Three lower bounds compared for a quartic single well

A particle on the line has H = −d²/dx² + V with V = 9x⁴ − 2x³ − 9x (ħ²/2m = 1). E₀ is its lowest energy. Bound E₀ by a solvable potential, by a factorization and by Temple's inequality.

Bounds are rounded outwards (lower ones down, upper ones up). Gaps, percentages and ratios of misses come from the rounded numbers as printed.

The harmonic potential V₀ = 64x²/9 − 256x/27 has levels eₙ = (8/3)(2n + 1) − 256/81. Since
  V − V₀ + 27/16 = 9x⁴ − 2x³ − 64x²/9 + 13x/27 + 27/16 = 9(x² − x/9 − 5/12)² + (5/18)(x − 19/30)² + 11/810 ≥ 0
min–max gives E₀ ≥ −40/81 − 27/16 = −2827/1296.

For real W(x), integrating ‖ψ′ + Wψ‖² by parts gives H = A†A + U, with A = d/dx + W and U = V + W′ − W². As A†A ≥ 0, E₀ ≥ inf U, and a number lies under U if the difference can be written with no negative term. With W = kx² + bx + a, U = (9 − k²)x⁴ − (2bk + 2)x³ − (2ak + b²)x² + (−2ab + 2k − 9)x + b − a², and inf U is largest near a = −1.46, b = 1.38 and k = 2.18. For W = 17x²/8 + 3x/2 − 3/2,
  W′ = 17x/4 + 3/2 and W² = 289x⁴/64 + 51x³/8 − 33x²/8 − 9x/2 + 9/4
  U = 287x⁴/64 − 67x³/8 + 33x²/8 − x/4 − 3/4
  U + 5/6 = 287x⁴/64 − 67x³/8 + 33x²/8 − x/4 + 1/12 = (287/64)x²(x − 268/287)² + (3/16)(x − 2/3)² + 125x²/4592 ≥ 0
so E₀ ≥ −5/6 > −0.84.

Let E₁ be the next level. The harmonic potential V₀ = 361x²/36 − 361x/36 has levels eₙ = (19/6)(2n + 1) − 361/144. Since
  V − V₀ + 10/3 = 9x⁴ − 2x³ − 361x²/36 + 37x/36 + 10/3 = (x − 5/6)²[9(x + 13/18)² + 19/180] + 53x²/90 ≥ 0
min–max gives E₁ ≥ 1007/144 − 10/3 = 527/144 > 7/2. If E₁ ≥ ρ, then (H − E₀)(H − ρ) ≥ 0, so a state of mean energy η < ρ and variance σ² gives Temple's bounds η − σ²/(ρ − η) ≤ E₀ ≤ η.

For ψ = φ = e^(−2(x − 1/2)²), Hψ = (9x⁴ − 2x³ − 16x² + 7x)φ. Averaging over the normalized φ², x is Gaussian with mean 1/2 and variance 1/8, so ⟨x⟩ = 1/2, ⟨x²⟩ = 3/8, ⟨x³⟩ = 5/16, ⟨x⁴⟩ = 19/64, ⟨x⁵⟩ = 39/128, ⟨x⁶⟩ = 173/512, ⟨x⁷⟩ = 407/1024 and ⟨x⁸⟩ = 2025/4096. Then
  (ψ, Hψ) = ⟨9x⁴ − 2x³ − 16x² + 7x⟩ = 171/64 − 5/8 − 6 + 7/2 = −29/64
  ‖Hψ‖² = ⟨81x⁸ − 36x⁷ − 284x⁶ + 190x⁵ + 228x⁴ − 224x³ + 49x²⟩ = 164025/4096 − 3663/256 − 12283/128 + 3705/64 + 1083/16 − 70 + 147/8 = 15273/4096
so η = −29/64 and σ² = 15273/4096 − (29/64)² = 451/128. Thus E₀ ≥ −29/64 − (451/128)/(7/2 + 29/64) = −1979/1472 > −1.35.

So −0.84 ≤ E₀ ≤ −0.45, a gap of 9.1% of the zero-point energy (4.27). Numerically (uncertified) E₀ ≈ −0.561. On the same scale the lower bounds −2.19, −0.84 and −1.35 miss it by 38%, 6.5% and 18%, and the upper by 2.6%. Here the factorization comes 0.789/0.279 ≈ 2.8 times closer than Temple's inequality.